Where Temple's bound loses for ¹Σg⁺, ³Σu⁺ and ¹Σu⁺ in He₂H³⁺ (line, R = 2.5 bohr)

Two electrons move in the continuum around fixed nuclei: He(1), H and He(2) lie on a line in that order, with spacing R, where R = 2.5. In atomic units Ĥ = h₁ + h₂ + 1/r₁₂, with h = −∇²/2 − 2/r_He(1) − 1/r_H − 2/r_He(2). Energies omit the nuclear repulsion, 2·2/2.5 + 4/5 = 2.4. The point group is D∞h, of whose rotations about the z axis only multiples of 45° are used to sort the states. In each of the sectors ¹Σg⁺ (totally symmetric), ³Σu⁺ (transforming like z) and ¹Σu⁺, the levels are E₀ ≤ E₁ ≤ …, with each multiplet counted once. How is a trial function's residual spread over kinetic energy, and what does weighting it gain?

Bounds are rounded outwards (lower ones and ρ down, upper ones up), and gaps and percentages come from the printed numbers. Gaps, w and w·m are rounded up, and shares of ‖r‖² down.

Certified lower bounds on the levels of h include −2.8173 (1σg), −2.8069 (1σu), −1.9756 (2σg) and −1.2305 (2σu). Their sums bound the levels of Ĥ, as the repulsion is positive. Bazley's projection, 1/r₁₂ ≥ (Q r₁₂ Q)⁻¹ with Q spanned by the pairs of 37 orbitals, restores part of it:

sector | some low configurations without repulsion | Bazley's E₀ ≥ | Bazley's E₁ ≥
¹Σg⁺ | (1σg)² −5.6346, (1σu)² −5.6138, 1σg 2σg −4.7929 | −5.4169 | −4.6593
³Σu⁺ | 1σg 1σu −5.6242, 1σu 2σg −4.7825, 1σg 2σu −4.0478 | −5.4167 | −4.4062
¹Σu⁺ | 1σg 1σu −5.6242, 1σu 2σg −4.7825, 1σg 2σu −4.0478 | −4.6604 | −4.3353

For a normalized ψ of K symmetrized correlated Gaussians, λ = ⟨Ĥ⟩ is an upper bound and r = (Ĥ − λ)ψ is the residual. If λ < ρ ≤ E₁, then (Ĥ − E₀)(Ĥ − ρ) ≥ 0, which gives Temple's E₀ ≥ λ − ‖r‖²/(ρ − λ). Even with half its kinetic energy, h is certified to stay above −6. So with T the electrons' kinetic energy and any s > 0, Ĥ + c ≥ (T + s)/2 for c = 12 + s/2. Dividing the product by Ĥ + c discounts the residual's short wavelengths, and gives the weighted bound E₀ ≥ λ − μ(ρ + c)/(ρ − λ) for a certified μ ≥ 2⟨r|(T + s)⁻¹|r⟩. Both norms are rounded up far enough to cover the rounding of λ.

Both norms come from m(t) = ⟨r|exp(−tT)|r⟩, in which kinetic energies above about 1/t are damped: ‖r‖² = m(0), and μ must be at least 2∫exp(−st)m(t)dt over t > 0. That integrand is convex, so trapezoids overestimate it, and any μ ≥ Σ w·m will do. The weight w is exp(−st) times the lengths of the intervals beside t, with 2/s for the unbounded one. Each sector's first table has m for several bases, and that sum for the largest, all rounded up. Its second compares some smaller bases' gaps with their error, estimated by the height δ of their λ above the best one.

¹Σg⁺ has ρ = −4.66, s = 2 and c = 13:

t | m, K = 8 | m, K = 32 | m, K = 128 | w | w·m
0 | 2.72 | 0.448 | 0.0810 | 1.00×10⁻⁶ | 8.10×10⁻⁸
1×10⁻⁶ | not computed | not computed | 0.00458 | 5.00×10⁻⁶ | 2.29×10⁻⁸
5×10⁻⁶ | not computed | not computed | 0.000884 | 1.90×10⁻⁵ | 1.68×10⁻⁸
2×10⁻⁵ | not computed | 0.0631 | 0.000302 | 9.50×10⁻⁵ | 2.87×10⁻⁸
0.0001 | 1.31 | 0.0225 | 8.65×10⁻⁵ | 0.000480 | 4.16×10⁻⁸
0.0005 | 0.483 | 0.00687 | 2.61×10⁻⁵ | 0.00190 | 4.96×10⁻⁸
0.002 | 0.128 | 0.00233 | 8.90×10⁻⁶ | 0.00947 | 8.43×10⁻⁸
0.01 | 0.0303 | 0.000549 | 2.46×10⁻⁶ | 0.0471 | 1.16×10⁻⁷
0.05 | 0.00666 | 0.000110 | 5.26×10⁻⁷ | 0.172 | 9.05×10⁻⁸
0.2 | 0.00141 | 2.06×10⁻⁵ | 9.49×10⁻⁸ | 0.637 | 6.05×10⁻⁸
1 | 0.000200 | 1.59×10⁻⁶ | 9.89×10⁻⁹ | 0.244 | 2.42×10⁻⁹

The sum is at most 5.95×10⁻⁷. With μ = 5.95×10⁻⁷ and λ = −5.41546287 the gap is 5.95×10⁻⁷·8.34/0.75546287 ≤ 0.00000657, against Temple's 0.0810/0.75546287 ≤ 0.108. So E₀ ∈ [−5.41546944, −5.41546287].

K | λ | δ | ‖r‖² | μ | Temple gap/δ | weighted gap/δ
1 | −5.030 | 0.385 | 9.83 | 0.711 | 69 | 42
2 | −5.324 | 0.0915 | 8.59 | 0.198 | 141 | 27
4 | −5.391 | 0.0245 | 5.76 | 0.0499 | 322 | 23
8 | −5.4124 | 0.00306 | 2.72 | 0.00656 | 1181 | 24

³Σu⁺ has ρ = −4.407, s = 2 and c = 13:

t | m, K = 8 | m, K = 32 | m, K = 128 | w | w·m
0 | 2.72 | 0.443 | 0.0790 | 2.00×10⁻⁷ | 1.58×10⁻⁸
2×10⁻⁷ | not computed | not computed | 0.0213 | 1.00×10⁻⁶ | 2.13×10⁻⁸
1×10⁻⁶ | not computed | not computed | 0.00412 | 4.80×10⁻⁶ | 1.98×10⁻⁸
5×10⁻⁶ | not computed | not computed | 0.000768 | 1.90×10⁻⁵ | 1.46×10⁻⁸
2×10⁻⁵ | not computed | 0.0496 | 0.000268 | 9.50×10⁻⁵ | 2.55×10⁻⁸
0.0001 | 1.31 | 0.0149 | 7.63×10⁻⁵ | 0.000480 | 3.67×10⁻⁸
0.0005 | 0.480 | 0.00512 | 2.18×10⁻⁵ | 0.00190 | 4.15×10⁻⁸
0.002 | 0.127 | 0.00154 | 7.03×10⁻⁶ | 0.00947 | 6.66×10⁻⁸
0.01 | 0.0300 | 0.000393 | 1.89×10⁻⁶ | 0.0471 | 8.91×10⁻⁸
0.05 | 0.00658 | 8.13×10⁻⁵ | 3.47×10⁻⁷ | 0.172 | 5.97×10⁻⁸
0.2 | 0.00136 | 1.55×10⁻⁵ | 4.91×10⁻⁸ | 0.637 | 3.13×10⁻⁸
1 | 0.000150 | 1.14×10⁻⁶ | 4.05×10⁻⁹ | 0.244 | 9.89×10⁻¹⁰

The sum is at most 4.23×10⁻⁷. With μ = 4.23×10⁻⁷ and λ = −5.41533065 the gap is 4.23×10⁻⁷·8.593/1.00833065 ≤ 0.00000361, against Temple's 0.0790/1.00833065 ≤ 0.0784. So E₀ ∈ [−5.41533426, −5.41533065].

K | λ | δ | ‖r‖² | μ | Temple gap/δ | weighted gap/δ
2 | −5.324 | 0.0913 | 8.59 | 0.198 | 103 | 20
4 | −5.391 | 0.0243 | 5.76 | 0.0499 | 241 | 18
8 | −5.4124 | 0.00293 | 2.72 | 0.00647 | 923 | 19
16 | −5.41491 | 0.000421 | 1.18 | 0.00107 | 2781 | 22
32 | −5.415297 | 3.37×10⁻⁵ | 0.443 | 8.79×10⁻⁵ | 13037 | 22

¹Σu⁺ has ρ = −4.336, s = 2 and c = 13:

t | m, K = 16 | m, K = 64 | m, K = 256 | w | w·m
0 | 1.99 | 0.382 | 0.0565 | 1.00×10⁻⁶ | 5.65×10⁻⁸
1×10⁻⁶ | not computed | not computed | 0.00554 | 5.00×10⁻⁶ | 2.77×10⁻⁸
5×10⁻⁶ | not computed | not computed | 0.00138 | 1.90×10⁻⁵ | 2.63×10⁻⁸
2×10⁻⁵ | not computed | 0.0885 | 0.000534 | 9.50×10⁻⁵ | 5.08×10⁻⁸
0.0001 | not computed | 0.0308 | 0.000193 | 0.000480 | 9.27×10⁻⁸
0.0005 | 0.500 | 0.00928 | 7.87×10⁻⁵ | 0.00190 | 1.50×10⁻⁷
0.002 | 0.192 | 0.00309 | 3.40×10⁻⁵ | 0.00947 | 3.22×10⁻⁷
0.01 | 0.0591 | 0.000726 | 1.01×10⁻⁵ | 0.0471 | 4.76×10⁻⁷
0.05 | 0.0117 | 0.000141 | 1.85×10⁻⁶ | 0.172 | 3.19×10⁻⁷
0.2 | 0.00258 | 2.83×10⁻⁵ | 2.03×10⁻⁷ | 0.637 | 1.30×10⁻⁷
1 | 0.000215 | 2.53×10⁻⁶ | 7.35×10⁻⁹ | 0.244 | 1.80×10⁻⁹

The sum is at most 1.66×10⁻⁶. With μ = 1.66×10⁻⁶ and λ = −4.6053158 the gap is 1.66×10⁻⁶·8.664/0.2693158 ≤ 0.0000535, against Temple's 0.0565/0.2693158 ≤ 0.210. So E₀ ∈ [−4.6053693, −4.6053158].

K | λ | δ | ‖r‖² | μ | Temple gap/δ | weighted gap/δ
2 | −4.452 | 0.153 | 6.27 | 0.201 | 353 | 98
4 | −4.531 | 0.0743 | 4.94 | 0.125 | 341 | 75
8 | −4.582 | 0.0233 | 3.67 | 0.0509 | 640 | 77

At most 2.72 m(t) of ‖r‖² can lie at kinetic energies T < 1/t, so the rest lies higher. That share is shown for the largest basis, using a lower bound on its ‖r‖². The table also gives the factors by which the error and the two norms fall as K grows, and the enclosure's width relative to the ionization energy (the ion's ground energy, from a separate trial function, less this level's upper bound: −2.817 + 5.415 = 2.598 for ¹Σg⁺, −2.817 + 5.415 = 2.598 for ³Σu⁺, −2.817 + 4.605 = 1.788 for ¹Σu⁺).

sector | share of ‖r‖² | K | δ falls by | μ by | ‖r‖² by | width | seconds for the largest basis
¹Σg⁺ | 1 − 2.72·0.00458/0.0808 ≥ 84% at T > 1000000 | 2 → 8 | 30 | 30 | 3.2 | 0.00025% | 18
³Σu⁺ | 1 − 2.72·0.00412/0.0787 ≥ 85% at T > 1000000 | 8 → 32 | 87 | 74 | 6.1 | 0.00014% | 22
¹Σu⁺ | 1 − 2.72·0.00554/0.0563 ≥ 73% at T > 1000000 | 2 → 8 | 6.6 | 3.9 | 1.7 | 0.0030% | 76